Weighted clusters for the transverse-field Ising ferromagnet on the J₁–J₂ hyperoctagon lattice, J = (−1, −0.2), h = 3

Spins 1/2 with Pauli matrices X, Y, Z sit on the infinite J₁–J₂ hyperoctagon lattice. Its 3D cell has four sites (A1 to A4), and A2(0,1,0) is A2 shifted by (0,1,0) cells. Each cell's 18 bonds form two symmetry classes:
class 1, J₁ = −1: A1–A2(0,1,0), A1–A3(0,0,−1), A1–A4, A2–A3(1,0,0), A2–A4, A3–A4 (first neighbours, making a connected net)
class 2, J₂ = −0.2: A1–A2, A1–A2(−1,0,−1), A1–A3, A1–A3(1,1,0), A1–A4(0,1,0), A1–A4(0,0,−1), A2–A3, A2–A3(0,−1,−1), A2–A4(1,0,0), A2–A4(0,−1,0), A3–A4(−1,0,0), A3–A4(0,0,1) (second neighbours, making separate nets)
H = Σ J ZᵢZⱼ − h Σ Xᵢ counts each bond once, with h = 3. Bound the ground-state energy per site, e.

Bounds are rounded outwards (lower ones down, upper ones up), and a tiny safety margin can shift even round values. Gaps and percentages come from the printed numbers.

Let z₁, z₂ be the means of ⟨ZZ⟩ over each class and x that of ⟨X⟩ over the sites. Then e = −1.5 z₁ − 0.6 z₂ − 3x. A site's X term anticommutes with its half of its bonds, of norm 2.1. Their squares add, so e ≥ −√(3² + 2.1²) ≥ −3.6620.

Any state bounds e from above. These repeat a unit along the given cell vectors, perhaps with commuting or disjoint gates on top, so that interval arithmetic can evaluate them on the infinite lattice.
optimized unit | repeated by | e ≤
four unentangled spins | (1,0,0) (0,1,0) (0,0,1) | −3.1714
four spins with 18 commuting gates exp(−iθSᶻSᶻ), one a bond, in local axes | (1,0,0) (0,1,0) (0,0,1) | −3.2078
one 16-site cluster | (1,1,2) (1,−1,0) (0,1,−1) | −3.1954
one 16-site cluster joined by four 4-site gates | (1,1,2) (1,−1,0) (0,1,−1) | −3.2094

For Anderson's cluster bound, spread one cell's total couplings, −6 for z₁, −2.4 for z₂ and −12 for x, over the matching terms in a cluster, to make an operator W. Averaged over its symmetry copies, ⟨W⟩ = 4e in the ground state, so e ≥ λ/4 for its lowest eigenvalue λ. The weights can be tuned, and other terms added with weights that cancel over equivalent places, since neither changes that average. These are six of 50 clusters tried with tuned weights, each the best trade-off of bound and simplicity in its size range, except IV, picked as a weaker contrast:
I, a tetrahedron with one of its 18 neighbours: A1, A2, A3, A4, A1(0,−1,0)
II, a tetrahedron with three of its 18 neighbours: A1, A2, A3, A4, A1(0,−1,0), A3(1,0,0), A1(0,0,1)
III, A1 with seven of its nine neighbours: A1, A2(0,1,0), A4, A3(0,0,−1), A2, A2(−1,0,−1), A3, A4(0,0,−1)
IV, a class-2 triangle with six of its 19 neighbours: A1, A2, A3, A1(0,−1,0), A1(0,0,1), A2(−1,0,0), A2(0,1,0), A3(1,0,0), A3(0,0,−1)
V, A1 with its nine neighbours: A1, A4, A2(0,1,0), A3(0,0,−1), A2, A3, A4(0,1,0), A4(0,0,−1), A2(−1,0,−1), A3(1,1,0)
VI, A1 with its nine neighbours and two further sites: A1, A2(0,1,0), A4, A3(0,0,−1), A2, A2(−1,0,−1), A3, A4(0,0,−1), A4(0,1,0), A3(1,1,0), A3(0,1,0), A4(1,1,0)

The table has certified lower bounds on e, with the number of free weights in brackets. The gap is from a row's best bound to the best trial state's energy, relative to that energy's magnitude, 3.2094.
cluster | sites | bonds by class | equal weights | tuned weights | added pair terms | added three-site terms | gap | seconds
I | 5 | 4+4 | −3.3966 | −3.3404 (10) | −3.3404 (22) | −3.3404 (63) | 4.1% | 0.2
II | 7 | 6+7 | −3.3743 | −3.2894 (17) | −3.2863 (51) | −3.2858 (215) | 2.4% | 4
III | 8 | 7+9 | −3.3661 | −3.2753 (11) | −3.2654 (31) | −3.2631 (131) | 1.7% | 7
IV | 9 | 6+6 | −3.3993 | −3.2989 (2) | −3.2925 (4) | −3.2924 (11) | 2.6% | 0.3
V | 10 | 9+12 | −3.3596 | −3.2568 (5) | −3.2550 (11) | −3.2550 (49) | 1.4% | 2
VI | 12 | 11+14 | −3.3579 | −3.2494 (18) | −3.2437 (81) | not run | 1.1% | 47
On VI, tuned weights close 73% of the gap from −3.3579 and added pair terms 3.8%. The 8 sites of III beat the 9 of IV by 0.0293.

Number the sites of V from 1 to 10. Each row's terms share its weight evenly.
for | terms | equal weight | mean in a ground state of that W | tuned weight
z₁ | 1–2, 1–3, 1–4 | −2 | 0.552 | −4.6
z₁ | 2–5, 2–6, 3–7, 3–10, 4–8, 4–9 | −4 | 0.422 | −1.4
z₂ | 1–5, 1–6, 1–7, 1–8, 1–9, 1–10 | −1.2 | 0.369 | −2.6
z₂ | 2–3, 2–4, 3–4 | −0.6 | 0.439 | 0
z₂ | 5–6, 7–10, 8–9 | −0.6 | 0.289 | 0.2
x | 1 | −1.2 | 0.651 | −6.1
x | 2, 3, 4 | −3.6 | 0.734 | −4.1
x | 5, 6, 7, 8, 9, 10 | −7.2 | 0.881 | −1.8
Equal weights let x be 0.651 on site 1 but 0.881 on the equivalent site 5. Tuning gives these two terms the weights −6.1 and −0.30, and both means become 0.817 in a mixture of the tuned W's lowest states. With these rounded weights, interval Cholesky factorization proves W ≥ −13.0274, so e ≥ −3.2569. The table's −3.2568 comes from a separate certificate, with the weights tuned to seven decimals.

That optimum still tells apart operators that the lattice makes equivalent. Added terms equalize the set below, the best of up to four tried, using two of the six further free weights.
added terms | mean beforehand | weight
Y₁Y₅, Y₁Y₆, Y₁Y₇, Y₁Y₈, Y₁Y₉, Y₁Y₁₀ | −0.050 | −0.7
Y₂Y₃, Y₃Y₄, Y₂Y₄ | −0.051 | 0.1
Y₅Y₆, Y₈Y₉, Y₇Y₁₀ | −0.034 | 0.6
The eight earlier weights are now −4.7, −1.3, −3.7, 0.2, 1.1, −6.9, −3.9, −1.2. With this rounding, W ≥ −13.0208, so e ≥ −3.2552, a gain of 0.0017. The table's −3.2550 comes from a separate certificate, with all eleven free weights tuned to seven decimals.

The best lower bound is the table's entry for VI with added pair terms, whose certificate isn't printed. So −3.2437 ≤ e ≤ −3.2094, which is 0.0380 to 0.0723 below the unentangled state's −3.1714. Quantum Monte Carlo on 864 sites at temperature 1/10 gives an uncertified −3.2116 ± 0.0013, 94% of the way from the lower bound to the upper.
uncertified mean | optimum of cluster VI | best trial state | difference × coefficient in e
z₁ | 0.3934 | 0.4435 | −0.0752
z₂ | 0.3429 | 0.3937 | −0.0305
x | 0.8159 | 0.7693 | 0.1398
The last column adds up to 0.0341, which differs from cluster VI's gap of 0.0343 as its optimum's means are only approximate.

Retuning cluster V, without added terms, at other values of h gives these bounds, beside its uncertified means:
h | e ≥ | z₁ | z₂ | x
0 | −2.1001 | 1.00 | 1.00 | 0.00
1 | −2.2197 | 0.94 | 0.94 | 0.24
2 | −2.5883 | 0.75 | 0.74 | 0.51
4 | −4.1488 | 0.21 | 0.14 | 0.94
5 | −5.1058 | 0.14 | 0.08 | 0.97
7 | −7.0681 | 0.09 | 0.04 | 0.99
Used as a trial state at another h, the original ground state has energy e + (−x)(h − 3), which can't be below that row's bound. Since e ≤ −3.2094, h = 4 gives x ≤ (−4.1488 + 3.2094)/(−1) ≤ 0.940 and h = 2 gives x ≥ (−2.5883 + 3.2094)/1 ≥ 0.621.